An exciton in a polarizable monolayer in a magnetic field

The Rytova–Keldysh attraction with screening length r₀ = 10 is v = ∫₀^∞ e^(−t) dt/√(r² + 100t²). In excitonic units the relative motion in the continuum plane has H = −½∇² + V, with V = −v + 0.0000125r² for equal masses and zero pseudomomentum in a field B = 0.01. Enclose E, the lowest level with angular momentum m = 0.

Bounds are rounded outwards (lower ones down, upper ones up), and coefficients so as to lower each tangent and raise the parabola. Gaps and percentages come from the printed numbers.

Near 0, v ≈ 0.1 ln(11.23/r) + 0.01r, and far out v ≈ 1/r − 100/r³. Since V ≥ −1/r, the Coulomb level with no nodes, n = 1/2, gives E ≥ −1²/(2·0.5²) = −2. V is convex in 1/r, so it lies above its tangent at r = 1.7, −0.117 − 0.1474/r. Hence E ≥ −0.117 − 0.1474²/(2·0.5²) ≥ −0.1605. V is concave in r², so it lies below the parabola −0.178 + 0.002768r² that touches at r = 3.7. Its frequency is ω = √0.005536, so E ≤ −0.178 + ω ≤ −0.1035.

The positive function ψ = (r + 2.2)^(0.902) exp(−0.464r) has
  Hψ/ψ = V − 0.107648 + 0.027/r + 0.623528/(r + 2.2) + 0.044198/(r + 2.2)².
Interval arithmetic shows that this exceeds −0.1338 everywhere, so by Barta's theorem E does too.
Some values, each from the unrounded v:
r | r·v | V | tangent | parabola | Hψ/ψ
0.1 | 0.0473 | −0.473 | −1.59 | −0.178 | −0.0313
0.3 | 0.110 | −0.365 | −0.608 | −0.178 | −0.126
0.8 | 0.217 | −0.272 | −0.301 | −0.176 | −0.133
2 | 0.379 | −0.190 | −0.191 | −0.167 | −0.133
3 | 0.470 | −0.156 | −0.166 | −0.153 | −0.133
5 | 0.592 | −0.118 | −0.146 | −0.109 | −0.133
8 | 0.705 | −0.0873 | −0.135 | −8.48e-4 | −0.130
20 | 0.881 | −0.0391 | −0.124 | 0.929 | −0.117

Temple's E ≥ ⟨H⟩ − variance/(ρ − ⟨H⟩) needs a floor ρ under all but one level of m = 0. The tangent at r = 5.8, with n = 3/2, gives −0.0406 − 0.3909²/(2·1.5²) ≥ −0.0746. That is used as ρ. The trial φ = (1 + 0.5r)exp(−0.5r) has Hφ = (0.25 − 0.0625r)exp(−0.5r) + Vφ, so ⟨H⟩ ≈ 0.04167 − 0.17392 + 0.00017 = −0.13208, the first term being kinetic, with variance 8.17e-5. Subtracting 8.17e-5/0.0575 gives E ≥ −0.1336.

Lehmann's and Ritz's bounds from (1 + αr)exp(−αr), with a geometric sequence of α chosen afresh in each row. The moments (uncertified) are Ritz's, and the variance is that of the mixture with the highest Temple bound. Gaps are relative to the last ⟨v⟩.
functions | first α | ratio | ⟨r⟩ | ⟨v⟩ | variance | lower | upper | gap/⟨v⟩ | seconds, given the α
1 | 0.5 | – | 3.11 | 0.174 | 8.2e-5 | −0.1336 | −0.1320 | 0.0093 | 0.03
2 | 0.46 | 3 | 3.30 | 0.170 | 2.3e-5 | −0.13246 | −0.13206 | 0.0023 | 0.01
3 | 0.46 | 3 | 3.30 | 0.170 | 1.4e-5 | −0.13229 | −0.13206 | 0.0013 | 0.02
5 | 0.5 | 1.5 | 3.19 | 0.172 | 3.1e-6 | −0.132208 | −0.132152 | 3.3e-4 | 0.02
8 | 0.5 | 1.5 | 3.19 | 0.172 | 3.7e-7 | −0.1321590 | −0.1321531 | 3.4e-5 | 0.03
12 | 0.5 | 1.5 | 3.19 | 0.172 | 5.8e-8 | −0.13215383 | −0.13215313 | 4.1e-6 | 0.1
17 | 0.1 | 1.5 | 3.19 | 0.172 | 7.2e-9 | −0.13215333 | −0.13215320 | 7.6e-7 | 0.07

So −0.13215333 ≤ E ≤ −0.13215320. Half of the variance comes from r < 0.16 with one function, and from r < 0.026 with 17. Relative to ⟨v⟩, the earlier lower bounds fall short of the best upper one by 1090% (Coulomb), 16% (tangent) and 0.96% (Barta).

Some low levels:
m, level | tangent | parabola | lower | upper
0, 1 | −0.1605 | −0.1035 | −0.13216 | −0.13215
1, 1 | −0.0746 | −0.0559 | −0.06774 | −0.06773
0, 2 | −0.0746 | −0.0333 | −0.05307 | −0.05306
2, 1 | −0.04327 | −0.0333 | −0.03992 | −0.03991
1, 2 | −0.04327 | −0.0192 | −0.03304 | −0.03303
0, 3 | −0.04327 | −0.00889 | −0.02531 | −0.02529
So 2p lies at least 0.0146 below 2s.